Raising a lower bound with T1 and T2 operators, a few at a time: 6 electrons in 5 orbitals of fulminic acid

Fulminic acid (CHNO, SMILES C#[N+][O-]). It lies along z. Bond lengths in Å: C–N 1.15; N–O 1.18. We keep 6 electrons in 5 delocalized RHF/cc-pVDZ orbitals, named by their main parts, and freeze the other 16. Filled in the mean field: 1 = πy(C–N) + py(O), 2 = πx(C–N), 3 = πy(C–N) − py(O). Empty: 4 = πx*(C–N–O), 5 = πy*(C–N–O).

Let a_p and b_p remove an up and a down electron from orbital p, and E_pq = a_p†a_q + b_p†b_q. Then H = Σ h_pq E_pq + ½ Σ (pq|rs) (E_pq E_rs − δ_qr E_ps) is defined by these rounded integrals, with h_pq = h_qp and (pq|rs) = (qp|rs) = (rs|pq). Any others are set to zero. That can drop small repulsion integrals, apart from their mean field, which we add to h. With that and the rounding, this H is only a model of the active space. Energies are in millihartree.
h11 = −2823, h22 = −2733, h33 = −2374, h44 = −2307, h55 = −2266, h13 = −86, h15 = 268, h24 = 276, h35 = 130
(11|11) = 520, (11|22) = 436, (11|33) = 452, (11|44) = 446, (11|55) = 475, (22|22) = 545, (22|33) = 382, (22|44) = 515, (22|55) = 479, (33|33) = 460, (33|44) = 405, (33|55) = 428, (44|44) = 523, (44|55) = 485, (55|55) = 523
(12|12) = 14, (13|13) = 145, (14|14) = 11, (15|15) = 106, (23|23) = 10, (24|24) = 142, (25|25) = 14, (34|34) = 9, (35|35) = 117, (45|45) = 19
(11|13) = −27, (11|15) = −71, (11|24) = −93, (11|35) = −82, (22|13) = 87, (22|15) = −70, (22|24) = −49, (22|35) = 19, (33|13) = −52, (33|15) = 16, (33|24) = −22, (33|35) = −48, (44|13) = 50, (44|15) = −52, (44|24) = −42, (44|35) = 4, (55|13) = 59, (55|15) = −60, (55|24) = −38, (55|35) = 7
(12|14) = −7, (12|23) = 10, (12|25) = −5, (12|45) = 14, (13|15) = −45, (13|24) = 23, (13|35) = 94, (14|25) = 11, (14|34) = 4, (14|45) = −4, (15|24) = 81, (15|35) = 33, (23|25) = 2, (23|34) = 4, (23|45) = 11, (24|35) = 82, (25|34) = 9, (25|45) = −2, (34|45) = 2

E₀ is the lowest energy of this finite-basis H for 6 electrons with total spin 0. ⟨H⟩ is linear in the moments γ_pq = ⟨E_pq⟩ and Γ(pq|rs) = ⟨E_pq E_rs⟩ − δ_qr γ_ps, the spin-free one- and two-electron reduced density matrices (RDMs). As H is real, we can take the state to be real, with γ_pq = γ_qp and Γ(pq|rs) = Γ(rs|pq) = Γ(qp|sr). Minimizing ⟨H⟩ over all values of the moments that meet a chosen set of necessary conditions is a semidefinite program, and gives a lower bound (the variational 2-RDM method, or bootstrap).

Our operators are the excitations E_pq, the triplet excitations M_pq = √6 b_p†a_q, the singlet pairs S_pq = b_q a_p + b_p a_q, the triplet pairs T_pq = √6 a_q a_p, the hole pairs S† and T†, and c_p = √2 a_p and c†. The square roots only clear fractions. Averaging a state over all directions of its spin leaves γ and Γ unchanged, so we always do so, for trial states too. Then γ and Γ determine the averages of our operators' products, through ⟨a_p†a_q⟩ = γ_pq/2, ⟨a_p†b_r†b_s a_q⟩ = [2Γ(pq|rs) + Γ(ps|rq)]/6 and ⟨a_p†a_r†a_s a_q⟩ = [Γ(pq|rs) − Γ(ps|rq)]/6, and the same with a and b exchanged.

The N-representability conditions that we impose are:
- Sum rules, two for the number of electrons and one for the total spin: Σ γ_pp = 6, Σ_r Γ(pq|rr) = 5γ_pq and Σ_r Γ(pr|rq) = −γ_pq.
- The square O†O has ⟨O†O⟩ ≥ 0 for every real combination O of the operators in a chosen basis, so that their moment matrix ⟨A†B⟩ is positive semidefinite. It has a block for each type of operator, and the constant 1 counts as type E. Complete blocks give the P (S, T), Q (S†, T†) and G (E, M) conditions.

For a cubic operator O, the three-body terms cancel in the anticommutator {O†, O} = O†O + OO†, which we take as its square. So ⟨{O†, O}⟩ ≥ 0 is one more condition on the same moments (Erdahl). Cubic operators in the basis get blocks of their own, with entries ⟨{A†, B}⟩. The blocks Ec and Ma hold the products E_pq c_r (spin 1/2) and M_pq a_r (spin 3/2), and if complete they give the T2 condition. Sc and Ta hold S_pq c_r (spin 1/2) and T_pq a_r (spin 3/2), and give T1. Not all are independent, as S_pq c_r + S_qr c_p + S_rp c_q = 0. As in the T2′ condition, block Ec can also take linear operators L′ and L″, through ⟨(O + L′)†(O + L′) + (O + L″)(O + L″)†⟩ ≥ 0. We still write this as ⟨{O†, O}⟩, counting L′ and L″ among O's terms and marking them, as in c1′ and c1″.

This H is small enough to diagonalize, so we do that first. To make a trial state, we take the main kets of the exact lowest state, and optimize and round their amplitudes. This trial state, which we don't normalize, gives an upper bound. In its kets, pq creates the singlet pair a_p†b_q† + a_q†b_p†, and pp creates a_p†b_p†.
ψ = 1000|11 22 33⟩ − 119|11 22 55⟩ − 115|11 33 44⟩ − 66|22 33 55⟩ − 43|11 24 35⟩ − 37|15 24 33⟩ + 35|13 22 55⟩ + 27|11 44 55⟩ + 18|11 23 45⟩ − 15|11 33 55⟩ + 15|12 33 45⟩ + 14|33 44 55⟩ − 12|13 44 55⟩ − 11|11 22 44⟩ − 9|22 33 44⟩ + 7|13 22 44⟩ − 6|11 24 55⟩ − 6|15 22 33⟩ + 6|24 33 55⟩ + 5|15 33 44⟩ − 3|11 35 44⟩ + 3|13 24 55⟩
Its energy is U ≈ −9663.506, and its correlation energy, counted from its first ket, is 71. The orbitals hold 1.98, 1.95, 1.96, 0.05 and 0.06 electrons. By the gap we mean U minus the lower bound, and by a gain or loss a rise or fall of the lower bound. We also use E₀ to judge our progress and decide when to stop.

We start with every linear and quadratic operator in the basis. The bound is then −9666.66.

At each step we look for single operators or small groups that would rule out the current minimizer, and shortlist them, mainly by cheap estimates that use ψ. We try each candidate by solving again, and keep the one that raises the bound most per operator. Those that we show or work through are picked afterwards: the winner, and a sample that favours large gains and violations. Choices are made before rounding, and ties or very near ties are broken arbitrarily. Gains, losses and computed bounds follow from the rounded gaps, so a very small gain or loss shows as zero. Moments, matrix entries, weights and other diagnostics are each rounded from unrounded values, so they can disagree in the last digits, or show as zero when small. Numbers are computed in floating point unless they are called proved. Proved bounds are rounded outwards, and the windows between them come from the printed numbers, as do percentages. By the minimizer we mean the optimal moments, taken near their analytic centre if they aren't unique.

Step 1. The gap is 3.15. We try 22 candidates, and show 7.
Gains from some candidates: E52c4 → 0.01; M21a2, M22a3, M42a5 and M52a4 → 0.58; M22a4 and M54a5 → 0.03; M32a3, M52a5 and M53a4 → 0.37; M32a3 and M53a4 → 0.14; S13c4, S25c1 and S25c3 → 0.06; S22c4, S25c1 and S25c3 → 0.27.
A larger group can help where its members can't. So when progress is slow, we may also add many of a block's operators at once, and repeatedly drop those that the certificate needs least. Of the groups along the way that are small enough for one step (never over 14) and keep over 15% of the gain that the pruning starts with, we take the one that gains most per operator. Blocks that are hardly violated or lack fewer than four operators are left out. A dash means that the operators added gain too little to be worth pruning, or that pruning left no such group. In block Ec the pruning starts from only 64 of the missing operators.
block | lowest eigenvalue if complete | missing operators | gain from all | group left by pruning | its gain | per operator
Ec | −0.036 | 135 | 2.81 | E15c1, E24c1, E24c3, E31c5, E35c3, E51c3 | 0.81 | 0.14
Ma | −0.031 | 50 | 1.66 | M32a3, M52a5, M53a4 | 0.37 | 0.12
Sc | −0.037 | 50 | 1.48 | S13c4, S15c2, S33c4, S35c2 | 0.55 | 0.14
We keep M21a2, M22a3, M42a5 and M52a4.

The dual solution is a certificate: it writes ⟨H⟩ as the bound plus nonnegative terms, such as weighted squares. A term's slack is its value in ψ, so the slacks add up to the gap and show where the bound, or ψ, falls short. In a tight certificate, an operator's square can therefore have a large weight only if the operator nearly annihilates ψ. A certificate's split into squares isn't unique, so squares that we quote in different places can come from different splits.

Step 2. The gap is 2.571. We try 29 candidates, and show 7.
Slack in each block or other part of the certificate, leaving out any that rounds to zero: E 1.57, M 0.16, S 0.03, S† 0.38, T† 0.24, Ma 0.19.
Gains from some candidates: E52c4 → 0.012; M11a2, M32a3 and M42a4 → 0.074; M21a4, M23a4 and M44a5 → 0.133; M32a4 → 0.023; M32a4, M51a5 and M53a5 → 0.213; M51a5 → 0.035; M51a5 and M53a5 → 0.174.
We again add many operators at once and prune them. In block Ec the pruning starts from only 64 of the missing operators.
block | lowest eigenvalue if complete | missing operators | gain from all | group left by pruning | its gain | per operator
Ec | −0.019 | 135 | 2.235 | E11c5, E15c3, E22c5, E24c1, E24c3, E25c2, E31c5, E33c5, E35c3, E42c1, E42c3, E51c3, E53c3, c5″ | 0.618 | 0.044
Ma | −0.018 | 46 | 1.080 | M11a2, M12a3, M31a2, M32a3, M52a5, M53a4 | 0.355 | 0.059
Sc | −0.017 | 50 | 0.900 | S11c2, S25c4, S33c1, S35c4, S45c2, S55c1, S55c2, S55c3 | 0.276 | 0.035
We keep M51a5 and M53a5.

Step 3. The gap is 2.397. We try 43 candidates, and show 6.
Terms with most slack, taking at most one from each block: the square of E24 + 0.85 E15 + 0.82 E35 − 0.73 + … with weight 156 has 1.0; the square of T12† − 0.68 T23† − 0.26 T14† + 0.13 T34† + … with weight 33 has 0.24.
Gains from some candidates: M12a3, M31a2, M32a3, M42a4 and M53a4 → 0.248; M24a5, M32a4, M41a4 and M43a4 → 0.147; M32a3 and M42a4 → 0.010; M32a4 → 0.039; S12c3, S34c5 and S45c3 → 0.003; S14c2, S22c5 and S24c3 → 0.063.
We again add many operators at once and prune them. In block Ec the pruning starts from only 64 of the missing operators.
block | lowest eigenvalue if complete | missing operators | gain from all | group left by pruning | its gain | per operator
Ec | −0.020 | 135 | 2.061 | E22c5, E24c1, E24c3, E33c5, E35c1, E42c1, E42c3, E51c1, E51c3, E53c1, c5″ | 0.336 | 0.031
Ma | −0.016 | 44 | 0.906 | M11a2, M52a5, M53a4 | 0.179 | 0.060
Sc | −0.020 | 50 | 0.727 | S11c2, S33c1, S33c4, S35c4, S55c1, S55c2, S55c3 | 0.118 | 0.017
We keep M11a2, M52a5 and M53a4.

Step 4. The gap is 2.218. We try 49 candidates, and show 4.
Gains from some candidates: M12a3, M31a2 and M32a3 → 0.090; M31a2 → 0.042; M32a4 → 0.017; S14c2, S23c4 and S34c2 → 0.006.
We again add many operators at once and prune them. In block Ec the pruning starts from only 64 of the missing operators.
block | lowest eigenvalue if complete | missing operators | gain from all | group left by pruning | its gain | per operator
Ec | −0.016 | 135 | 1.882 | E13c1, E15c1, E22c3, E22c5, E24c1, E24c3, E33c5, E35c1, E42c1, E42c3, E51c1, E51c3, E53c1, c5″ | 0.226 | 0.016
Ma | −0.010 | 41 | 0.727 | M12a3, M14a5, M31a2, M32a3, M34a5, M51a4 | 0.303 | 0.051
Sc | −0.013 | 50 | 0.548 | S11c2, S13c4, S15c2, S22c1, S22c4, S33c1, S35c2, S35c4, S44c3, S55c1, S55c2, S55c3 | 0.083 | 0.0069
We keep M12a3, M14a5, M31a2, M32a3, M34a5 and M51a4.

If a square averages to −v at the minimizer, forcing it up to zero should raise the bound by about kv²/2, where k is its stiffness. A new operator often gains more than that, since it allows other squares too. One extra solve gives the stiffness of every square: 1/k = gᵀ(∇²Φ)⁻¹g, where g is the gradient of that average with respect to the independent moments, and Φ = −μ Σ log det is the interior-point solver's barrier, summed over the blocks and scalar inequalities, at the central path's point with μ = gap/200.

Step 5. The gap is 1.915. We try 58 candidates, and show 8.
The minimizer has γ44 = 0.052 (0.047 in ψ). For A = S44c2 and B = S55c2,
⟨{A†, A}⟩ = 8 − 4γ22 − 8γ44 + 4Γ(22|44) + 4Γ(44|44) = 0.0005
⟨{A†, B}⟩ = 4Γ(45|45) = 0.026, ⟨{B†, B}⟩ = 8 − 4γ22 − 8γ55 + 4Γ(22|55) + 4Γ(55|55) = 0.27
So O = A − 0.1B has ⟨{O†, O}⟩ = −0.0020, against 0.00033 in ψ.
Adding S44c2 and S55c2 would give the enlarged matrix the lowest eigenvalue −0.0019, whose eigenvector's square has stiffness 5700, which suggests a gain of 0.010. They gain 0.024, though neither helps alone.
Other candidates:
add | lowest eigenvector of the enlarged matrix | eigenvalue −v | eigenvector's square in ψ | k | kv²/2 | gain
M11a3 | 0.7 M53a5 + 0.4 M22a3 − 0.4 M21a2 − 0.4 M11a3 + … | −0.0010 | 0.0012 | 40000 | 0.020 | 0.040
M23a4, M32a4 | 0.7 M32a4 − 0.5 M22a3 + 0.4 M21a2 − 0.2 M42a5 + … | −0.0045 | 0.0025 | 1600 | 0.016 | 0.022
M31a3 | 0.6 M22a3 + 0.5 M51a5 − 0.4 M21a2 + 0.3 M31a3 + … | −0.00075 | 0.0014 | 25000 | 0.007 | 0.020
M31a4 | 0.6 M11a2 − 0.4 M12a3 + 0.4 M32a3 − 0.1 M31a4 + … | −0.0012 | 0.0033 | 39000 | 0.028 | 0.048
M32a4 | 0.7 M32a4 − 0.5 M22a3 + 0.4 M21a2 − 0.3 M42a5 + … | −0.0029 | 0.0038 | 1600 | 0.007 | 0.006
M43a4 | 0.7 M22a3 − 0.3 M21a2 + 0.3 M53a5 − 0.3 M43a4 + … | −0.0010 | 0.00094 | 48000 | 0.024 | 0.040
M51a2 | 0.6 M11a2 + 0.5 M52a5 + 0.4 M51a4 − 0.016 M51a2 + … | −0.0013 | 0.0026 | 28000 | 0.024 | 0.042
We keep M31a4, which takes two electrons from πy(C–N) + py(O) and πx*(C–N–O) and puts one into πy(C–N) − py(O). Since M31a4 puts an electron into the nearly full πy(C–N) − py(O), and its adjoint puts an electron into the nearly full πy(C–N) + py(O), both nearly annihilate ψ, and its square averages to only 0.067 there. The new certificate has M31a4 in the square of M11a2 − 0.72 M12a3 + 0.57 M51a4 − 0.13 M31a4 + 0.08 M32a3 + …, with weight 29, and its cross terms with M31a4 supply 16 of the coefficient 46 of Γ(13|42) in ⟨H⟩.

Step 6. The gap is 1.867. We try 56 candidates, and show 7.
Slack by part: E 1.06, M 0.20, S 0.02, S† 0.31, T† 0.05, Ma 0.23.
(a) The minimizer has γ44 = 0.052 (0.047 in ψ). For A = S44c2 and B = S55c2,
⟨{A†, A}⟩ = 8 − 4γ22 − 8γ44 + 4Γ(22|44) + 4Γ(44|44) = 0.0004
⟨{A†, B}⟩ = 4Γ(45|45) = 0.026, ⟨{B†, B}⟩ = 8 − 4γ22 − 8γ55 + 4Γ(22|55) + 4Γ(55|55) = 0.27
So O = A − 0.1B has ⟨{O†, O}⟩ = −0.0021, against 0.00033 in ψ.
Adding S44c2 and S55c2 would give eigenvalue −0.0020 and stiffness 6000, so we expect 0.012. They gain 0.025, though neither helps alone.
(b) The minimizer has Γ(12|23) = 0.0256 (0.0225 in ψ; coefficient 20 in ⟨H⟩, counting every term with this moment) and Γ(24|42) = 0.0176 (0.0158 in ψ; coefficient 142 in ⟨H⟩). For A = M22a4, B = M31a4, C = M13a4 and D = M11a4,
⟨{A†, A}⟩ = 3γ22 − 3Γ(22|22) − Γ(22|44) − 2Γ(24|42) = 0.0052
⟨{A†, B}⟩ = −2Γ(12|23) − Γ(13|22) = −0.0136, ⟨{B†, B}⟩ = 3γ33 − 2Γ(11|33) + Γ(11|44) − Γ(13|31) − Γ(14|41) − 2Γ(33|44) − Γ(34|43) = 0.071
⟨{A†, C}⟩ = −2Γ(12|23) − Γ(13|22) = −0.0136, ⟨{B†, C}⟩ = −3Γ(13|13) = −0.049, ⟨{C†, C}⟩ = 3γ11 − 2Γ(11|33) − 2Γ(11|44) − Γ(13|31) − Γ(14|41) + Γ(33|44) − Γ(34|43) = 0.130
⟨{A†, D}⟩ = −Γ(11|22) − 2Γ(12|21) = −0.0084, ⟨{B†, D}⟩ = 3γ13 − 3Γ(11|13) − 2Γ(13|44) − Γ(14|43) = 0.006, ⟨{C†, D}⟩ = −3Γ(11|13) + Γ(13|44) − Γ(14|43) = 0.047, ⟨{D†, D}⟩ = 3γ11 − 3Γ(11|11) − Γ(11|44) − 2Γ(14|41) = 0.041
So O = A + 0.4B + 0.3C − 0.2D has ⟨{O†, O}⟩ = −0.0041, against 0.00073 in ψ.
Adding M11a4, M13a4 and M22a4 would give eigenvalue −0.0043 and stiffness 7700, so we expect 0.071. They gain 0.109, and separately they gain 0.015, 0.011 and 0.001.
Gains from other candidates: M11a3 → 0.032; M13a4 and M22a4 → 0.066; M13a4, M22a4 and M32a5 → 0.102; M32a4 → 0.007; M51a3 → 0.016.
We keep M11a4, M13a4 and M22a4. Since M13a4 puts an electron into the nearly full πy(C–N) + py(O), and its adjoint puts an electron into the nearly full πy(C–N) − py(O), both nearly annihilate ψ, and its square averages to only 0.12 there. The new certificate has M13a4 in the square of M22a4 + 0.5 M31a4 − 0.38 M11a2 + 0.38 M13a4 − 0.28 M11a4 + …, with weight 25, and its cross terms with M13a4 supply 5.3 of the coefficient 8 of Γ(14|43) in ⟨H⟩.

Step 7. The gap is 1.758. We try 52 candidates, and show 10.
Terms with most slack: the square of E24 + 0.55 E15 + 0.54 E35 − 0.8 + … with weight 235 has 0.89.
(a) The minimizer has Γ(25|52) = −0.062 (−0.057 in ψ; coefficient 14 in ⟨H⟩). For A = M22a4, B = M54a5 and C = M32a5,
⟨{A†, A}⟩ = 3γ22 − 3Γ(22|22) − Γ(22|44) − 2Γ(24|42) = 0.00742
⟨{A†, B}⟩ = Γ(22|55) + 2Γ(25|52) = −0.01816, ⟨{B†, B}⟩ = 3γ55 − Γ(44|55) − 2Γ(45|54) − 3Γ(55|55) = 0.0401
⟨{A†, C}⟩ = −2Γ(23|54) − Γ(24|53) = 0.031, ⟨{B†, C}⟩ = −Γ(23|54) − 2Γ(24|53) = −0.070, ⟨{C†, C}⟩ = 3γ33 − 2Γ(22|33) + Γ(22|55) − Γ(23|32) − Γ(25|52) − 2Γ(33|55) − Γ(35|53) = 0.19
So O = A + 0.5B + 0.01C has ⟨{O†, O}⟩ = −0.00078, against 0.00029 in ψ.
Adding M32a5 and M54a5 would give eigenvalue −0.0018 and stiffness 18000, so we expect 0.029. They gain 0.075, and separately they gain 0.004 and 0.019.
(b) The minimizer has Γ(25|52) = −0.062 (−0.057 in ψ; coefficient 14 in ⟨H⟩). For A = M22a4 and B = M54a5,
⟨{A†, A}⟩ = 3γ22 − 3Γ(22|22) − Γ(22|44) − 2Γ(24|42) = 0.00742
⟨{A†, B}⟩ = Γ(22|55) + 2Γ(25|52) = −0.0182, ⟨{B†, B}⟩ = 3γ55 − Γ(44|55) − 2Γ(45|54) − 3Γ(55|55) = 0.0401
So O = A + 0.4B has ⟨{O†, O}⟩ = −0.00072, against 0.000071 in ψ.
Adding M54a5 would give eigenvalue −0.0012 and stiffness 12000, so we expect 0.009. It gains 0.019.
(c) The minimizer has Γ(25|52) = −0.062 (−0.057 in ψ; coefficient 14 in ⟨H⟩) and γ44 = 0.052 (0.047 in ψ). For A = S25c4 and B = S45c2,
⟨{A†, A}⟩ = 4 − 2γ22 − 2γ44 − 2γ55 + Γ(22|44) + 2Γ(22|55) + 2Γ(25|52) + Γ(44|55) = 0.0034
⟨{A†, B}⟩ = −2 + γ22 + γ44 + γ55 − Γ(22|55) + Γ(24|42) − Γ(25|52) − Γ(44|55) − Γ(45|54) = 0.0144, ⟨{B†, B}⟩ = 4 − 2γ22 − 2γ44 − 2γ55 + Γ(22|44) + Γ(22|55) + 2Γ(44|55) + 2Γ(45|54) = 0.047
So O = A − 0.3B has ⟨{O†, O}⟩ = −0.0010, against 0.00010 in ψ.
Adding S25c4 and S45c2 would give eigenvalue −0.00092 and stiffness 21000, so we expect 0.009. They gain 0.013, though neither helps alone.
Gains from other candidates: M11a3 → 0.003; M12a5 → 0.013; M22a5 and M32a4 → 0.001; M24a5 → 0.002; M31a3 → 0.001; M33a4 → 0.019; M52a3 → 0.005.
We keep M32a5 and M54a5. The new certificate has M32a5 in the square of M54a5 − 0.75 M11a4 + 0.55 M32a5 − 0.44 M52a5 + …, with weight 58.

At step 5 we also tried adding many operators at once and pruning them, but got no better small group. With 21 operators added, the bound is −9665.189 and the gap is 1.683. We stop here, after trying two more steps and undoing them, because they gain little per operator. The first one's best candidate, M52a3, would gain only 0.023. Adding many operators at once and pruning them gives no better small group.

To judge what completing one block would gain, we can add up kv²/2 over the negative eigenvectors that it would have at the last minimizer:
block | lowest eigenvalue | Σ kv²/2 | gain
Ec | −0.011 | 1.5 | 1.347
Ma | −0.0039 | 0.055 | 0.192
Sc | −0.0066 | 0.046 | 0.135
Ta | 0 | 0 | 0.000
Completing every cubic block would leave a gap of 0.335.

Call an orbital full if it holds over 1.5 electrons in ψ, empty if under 0.5, and otherwise half-full. This is what the bound loses when a whole class of operators is taken out of the basis, leaving aside the constant and any linear operators:
block | takes electrons from | puts them into | operators | loss
Ma | full, full | full | 6 | 0.539
Ma | empty, full | full | 5 | 0.186
Ma | empty, empty | full | 2 | 0.159
Ma | empty, full | empty | 7 | 0.580
Ma | empty, empty | empty | 1 | 0.071

The sum-of-squares certificate for the conditions that we chose, rounded to rational numbers and verified in exact arithmetic, proves E₀ ≥ −9665.190. These are some of its main squares:
weight | operator | slack
245 | E24 + 0.53 E15 + 0.5 E35 − 0.87 + … | 0.88
92 | M11a2 − 0.26 M32a3 − 0.2 M52a5 + 0.18 M51a4 + … | 0.10
60 | M54a5 − 0.74 M11a4 + 0.52 M32a5 − 0.34 M52a5 + … | 0.08
52 | M52a5 + 0.47 M32a3 + 0.37 M22a4 + 0.36 M51a4 + … | 0.02
48 | M52a4 − 0.28 M22a3 + 0.23 M21a2 − 0.16 M53a5 + … | 0.01
25 | M22a4 + 0.41 M31a4 − 0.34 M32a3 + 0.32 M13a4 + … | 0.03

With the trial state, we have proved −9665.190 ≤ E₀ ≤ −9663.505, a window of 1.685, or 2.4% of ψ's correlation energy. Our earlier diagonalization gave E₀ ≈ −9663.545, so the lower bound is off by 1.645 and the upper by 0.040.